Weighted clusters for the spin-1/2 J–Q model on a modulated square lattice, J = (1, 0.3), Q = 2

Spins 1/2 sit on an infinite square lattice with a periodic pattern of couplings. Its 2D cell has four sites (A, B1, B2, C), and B1(0,−1) is B1 shifted by (0,−1) cells. Each cell's eight bonds form two symmetry classes:
class 1, J₁ = 1: A–B1, A–B1(0,−1), A–B2, A–B2(1,0) (making a connected net)
class 2, J₂ = 0.3: B1–C, B1–C(1,0), B2–C, B2–C(0,−1) (making a connected net)
H = Σ J Sᵢ·Sⱼ − Q Σ R counts each bond once, with Q = 2 and ħ = 1. Each cell has a term R on the rings A–B1(0,−1)–C(0,−1)–B2, A–B1(0,−1)–C(1,−1)–B2(1,0), A–B1–C–B2 and A–B1–C(1,0)–B2(1,0). On a ring 1–2–3–4, R = Π₁₂Π₃₄ + Π₁₄Π₂₃, with the singlet projector Πᵢⱼ = 1/4 − Sᵢ·Sⱼ. Bound the ground-state energy per site, e.

Bounds are rounded outwards (lower ones down, upper ones up). Unless stated otherwise, gaps and percentages come from the printed numbers.

Let c₁, c₂ be the means of ⟨S·S⟩ over each class and r that of ⟨R⟩ over the rings. Then e = c₁ + 0.3 c₂ − 2r. One bond has S·S = −3/4, 1/4 at total spin 0, 1, with levels −0.75, 0.25 in class 1; −0.225, 0.075 in class 2. R lies between 0 and 3/2. Term by term, e ≥ −0.75 − 0.225 − 3 = −3.9750.

Any state bounds e from above. These repeat a unit along the given cell vectors, perhaps with commuting or disjoint gates on top, so that interval arithmetic can evaluate them on the infinite lattice.
optimized unit | repeated by | e ≤
four unentangled spins | (1,0) (0,1) | −1.325 + 10⁻⁶
one 16-site cluster | (2,0) (0,2) | −1.9304
one 16-site cluster joined by three 4-site gates | (2,0) (0,2) | −1.9849

For Anderson's cluster bound, spread one cell's total couplings, 4 for c₁, 1.2 for c₂ and −8 for r, over the matching terms in a cluster, to make an operator W. Averaged over its symmetry copies, ⟨W⟩ = 4e in the ground state, so e ≥ λ/4 for its lowest eigenvalue λ. The weights can be tuned, and other terms added with weights that cancel over equivalent places, since neither changes that average. These are six of 43 clusters tried with tuned weights, each the best trade-off of bound and simplicity in its size range, except V, picked as a weaker contrast:
I, A with three of its four neighbours and two further sites: A, B1(0,−1), B2, B2(1,0), C(0,−1), C(1,−1)
II, A with its four neighbours and three further sites: A, B1(0,−1), B1, B2, B2(1,0), C(0,−1), C(1,−1), A(0,−1)
III, B1 with its four neighbours and six further sites: B1, A, A(0,1), C, C(1,0), B1(0,1), B1(0,−1), B2, B2(1,0), B2(0,1), B2(1,1)
IV, B1 with its four neighbours and eight further sites: B1, A, A(0,1), C, C(1,0), B1(0,1), B1(0,−1), B1(1,0), B1(−1,0), B2, B2(1,0), B2(0,1), B2(1,1)
V, C with its four neighbours and eight further sites: C, B1, B2, B1(−1,0), B2(0,1), A, A(−1,0), A(0,1), A(−1,1), C(1,0), C(−1,0), C(0,1), C(0,−1)
VI, B1 with its four neighbours and ten further sites: B1, A, A(0,1), C, C(1,0), B1(0,1), B1(0,−1), B1(1,0), B1(−1,0), A(0,−1), A(0,2), B2, B2(1,0), B2(0,1), B2(1,1)

The table has certified lower bounds on e, with the number of free weights in brackets. The gap is from a row's best bound to the best trial state's energy, relative to 1.7349, that state's depth below the infinite-temperature energy −0.25.
cluster | sites | bonds by class | equal weights | tuned weights | added pair terms | added four-site terms | gap | seconds
I | 6 | 3+4 | −3.1896 | −2.7141 (2) | none free | −2.7125 (3) | 42% | <0.1
II | 8 | 5+4 | −3.0547 | −2.3493 (4) | −2.3408 (8) | −2.3408 (30) | 21% | 0.3
III | 11 | 8+6 | −2.4436 | −2.2530 (3) | −2.2317 (6) | −2.2211 (25) | 14% | 0.8
IV | 13 | 8+8 | −2.4205 | −2.2163 (4) | −2.1704 (12) | not run | 11% | 1
V | 13 | 8+8 | −2.4893 | −2.2971 (1) | −2.2794 (2) | −2.2358 (5) | 14% | 1
VI | 15 | 10+8 | −2.4966 | −2.2161 (5) | −2.1651 (16) | not run | 10% | 16
On VI, tuned weights close 55% of the gap from −2.4966 and added pair terms 10%. The 11 sites of III beat the 13 of V by 0.0147.

Number the sites of IV from 1 to 13. Each row's terms share its weight evenly.
for | terms | equal weight | mean in a ground state of that W | tuned weight
c₁ | 1–2, 1–3 | 1 | −0.328 | 4.2
c₁ | 2–7, 3–6 | 1 | −0.120 | 2.2
c₁ | 2–10, 2–11, 3–12, 3–13 | 2 | −0.407 | −2.4
c₂ | 1–4, 1–5 | 0.3 | −0.328 | 3.3
c₂ | 4–9, 5–8 | 0.3 | −0.085 | 1.6
c₂ | 4–10, 4–12, 5–11, 5–13 | 0.6 | −0.408 | −3.7
r | 2–1–4–10, 2–1–5–11, 3–1–4–12, 3–1–5–13 | −8 | 1.006 | −8
Equal weights let c₁ be −0.407 on 2–10 but −0.120 on the equivalent 2–7. Tuning gives these two terms the weights −0.60 and 1.1, and both means become −0.338 in a mixture of the tuned W's lowest states. For total Sᶻ = 1/2, 3/2, 5/2, 7/2, 9/2, W's lowest levels are −8.8650, −8.8650, −8.8650, −7.4893, −5.5337, and no other sector goes below the least of them. With these rounded weights, interval Cholesky factorization proves W ≥ −8.8651, so e ≥ −2.2163.

That optimum still tells apart operators that the lattice makes equivalent. Added terms equalize the sets (a), (b) and (c) in turn, each the best of up to four tried, using four of the eight further free weights.
set | added terms | mean just before its turn | weight
(a) | S·S on 1–10, 1–11, 1–12, 1–13 | 0.154 | −2.43
(a) | S·S on 6–12, 6–13, 7–10, 7–11 | 0.226 | 1.38
(a) | S·S on 8–11, 8–13, 9–10, 9–12 | 0.221 | 1.05
(b) | S·S on 1–6, 1–7 | 0.116 | −0.58
(b) | S·S on 10–11, 12–13 | 0.179 | 0.58
(c) | S·S on 1–8, 1–9 | 0.110 | −0.47
(c) | S·S on 10–12, 11–13 | 0.167 | 0.47
The seven earlier weights are now 2.9, 2.65, −1.55, 2.11, 1.99, −2.9, −8. With this rounding, W ≥ −8.6855, so e ≥ −2.1714, a gain of 0.0449. With unrounded weights, the three steps bring 82%, 10% and 8% of the gain. The table's −2.1704 comes from a separate certificate, with all twelve free weights tuned to seven decimals.

The best lower bound is the table's entry for VI with added pair terms, whose certificate isn't printed. So −2.1651 ≤ e ≤ −1.9849, which is 0.6599 to 0.8401 below the unentangled state's −1.325. Diagonalizing 20 sites with periods (2,−1) (1,2) gives an uncertified −2.1186.
uncertified mean | optimum of cluster VI | best trial state | difference × coefficient in e
c₁ | −0.3245 | −0.3210 | 0.0035
c₂ | −0.3222 | −0.3181 | 0.0012
r | 0.8720 | 0.7843 | 0.1754
The last column adds up to 0.1801, which differs from cluster VI's gap of 0.1802 owing to rounding.

Retuning cluster IV, without added terms, at other values of Q gives these bounds, beside its uncertified means:
Q | e ≥ | c₁ | c₂ | r
0.5 | −0.8892 | −0.35 | −0.34 | 0.87
1 | −1.3290 | −0.34 | −0.34 | 0.88
1.5 | −1.7720 | −0.34 | −0.34 | 0.89
2.5 | −2.6612 | −0.34 | −0.33 | 0.89
3 | −3.1065 | −0.33 | −0.33 | 0.89
4 | −3.9977 | −0.33 | −0.33 | 0.89
Used as a trial state at another Q, the original ground state has energy e + (−r)(Q − 2), which can't be below that row's bound. Since e ≤ −1.9849, Q = 4 gives r ≤ (−3.9977 + 1.9849)/(−2) ≤ 1.007 and Q = 0.5 gives r ≥ (−0.8892 + 1.9849)/1.5 ≥ 0.730.